The Neumann gap of a polyomino of 21 squares

· · · · A B · ·
· · · C D E · ·
F · · · G H · ·
I · J K L M N O
P Q R S T · · ·
· U · · · · · ·

With ∂ψ/∂n = 0 on the boundary of these 21 unit squares, the continuum −∇² has λ₁ = 0. Bound λ₂. Where is its eigenfunction steepest?

Bounds are rounded outwards (lower ones down, upper ones up). Widths come from the printed bounds.

Let m be the mean of ψ on a square. Over adjacent pairs, Σ(m − m′)² ≤ ∫|∇ψ|², and the variance within the squares is at most ∫|∇ψ|²/π². Adding the variances between and within them gives 1/λ₂ ≤ 1/a + 1/π², where a is the gap of the squares' graph Laplacian.

Dropping BE, EH, HM, RS and ST leaves a tree. Join every pair of squares by its path. By Cauchy–Schwarz, 21/a is at most the largest total length of the paths through one link.

link | smaller side | sizes | each side's summed distances to it | total length
KL | FIJKPQRSU | 9, 12 | 26, 25 | 9×12 + 12×26 + 9×25 = 645
JK | FIJPQRU | 7, 14 | 18, 38 | 7×14 + 14×18 + 7×38 = 616
JR | FIPQRU | 6, 15 | 12, 52 | 6×15 + 15×12 + 6×52 = 582
GL | ABCDEGH | 7, 14 | 11, 42 | 7×14 + 14×11 + 7×42 = 546
QR | FIPQU | 5, 16 | 7, 67 | 5×16 + 16×7 + 5×67 = 527
DG | ABCDE | 5, 16 | 5, 57 | 5×16 + 16×5 + 5×57 = 445
PQ | FIP | 3, 18 | 3, 84 | 3×18 + 18×3 + 3×84 = 360
LM | MNO | 3, 18 | 3, 54 | 3×18 + 18×3 + 3×54 = 270
IP | FI | 2, 19 | 1, 102 | 2×19 + 19×1 + 2×102 = 261
AD | AB | 2, 19 | 1, 75 | 2×19 + 19×1 + 2×75 = 207
MN | NO | 2, 19 | 1, 72 | 2×19 + 19×1 + 2×72 = 201
FI | F | 1, 20 | 0, 121 | 20 + 121 = 141
AB | B | 1, 20 | 0, 94 | 20 + 94 = 114
NO | O | 1, 20 | 0, 91 | 20 + 91 = 111
QU | U | 1, 20 | 0, 89 | 20 + 89 = 109
CD | C | 1, 20 | 0, 77 | 20 + 77 = 97
DE | E | 1, 20 | 0, 77 | 20 + 77 = 97
GH | H | 1, 20 | 0, 66 | 20 + 66 = 86
KS | S | 1, 20 | 0, 62 | 20 + 62 = 82
LT | T | 1, 20 | 0, 59 | 20 + 59 = 79

So a ≥ 7/215 and λ₂ ≥ 0.0324. The full Laplacian has the diagonal (2, 2, 1, 4, 3, 1, 3, 3, 2, 2, 3, 4, 3, 2, 1, 2, 3, 3, 3, 2, 1). With 0.0752 taken off it, the pivots are 1.92, 1.41, 0.925, 2.13, 1.33, 0.925, 2.15, 1.15, 0.843, 1.92, 2.41, 2.63, 1.08, 1.00, −0.074, 0.739, 1.57, 1.81, 2.59, 4.69, 0.00019. Only O's is negative, so a > 0.0752 and λ₂ ≥ 0.0746. From above, try a bilinear ψ with these corner values:

  ·   ·   ·   · −12 −12 −12   ·   ·
  ·   ·   · −11 −11 −11 −11   ·   ·
 22  22   · −11 −10  −9  −9   ·   ·
 21  21   5   3  −3  −7  −8 −10 −10
 19  17   9   4   0  −4  −8 −10 −10
 17  15  12   5   0  −1   ·   ·   ·
  ·  14  14   ·   ·   ·   ·   ·   ·

Summed from A to U, ∫|∇ψ|² = (6 + 6 + 4 + 16 + 24 + 6 + 160 + 16 + 64 + 120 + 178 + 150 + 60 + 24 + 0 + 48 + 208 + 244 + 124 + 60 + 24)/6 = 257, ∫ψ² = (4764 + 4764 + 4162 + 3790 + 3612 + 16644 + 1966 + 2458 + 13720 + 1050 + 124 + 516 + 1668 + 2928 + 3600 + 10428 + 6418 + 2146 + 244 + 84 + 6816)/36 = 15317/6 and ∫ψ = 1. Without its mean, ψ gives λ₂ ≤ 0.101. On triangles of diameter h, Crouzeix–Raviart elements with Liu's correction, and conforming linear ones, give these lower and upper bounds:

h | edges | lower | upper | width/upper | time
1 | 143 | 0.080 | 0.102 | 22% | 8 ms
1/2 | 538 | 0.0865 | 0.0949 | 8.9% | 20 ms
1/4 | 2084 | 0.0889 | 0.0923 | 3.7% | 30 ms
1/8 | 8200 | 0.0899 | 0.0913 | 1.5% | 0.2 s (also bounding λ₃ to λ₆)

As the last mesh also gives λ₃ ≥ 0.294, the level is simple. An accurate trial state spends these percentages of its kinetic energy in each square, uncertified:

 ·  ·  ·  · <1 <1  ·  ·
 ·  ·  · <1  1  1  ·  ·
 1  ·  ·  ·  8  2  ·  ·
 4  ·  6 11 11  4  1 <1
 5 16 16  8  4  ·  ·  ·
 ·  1  ·  ·  ·  ·  ·  ·

K, Q and R take 43% of it, on 14% of the area.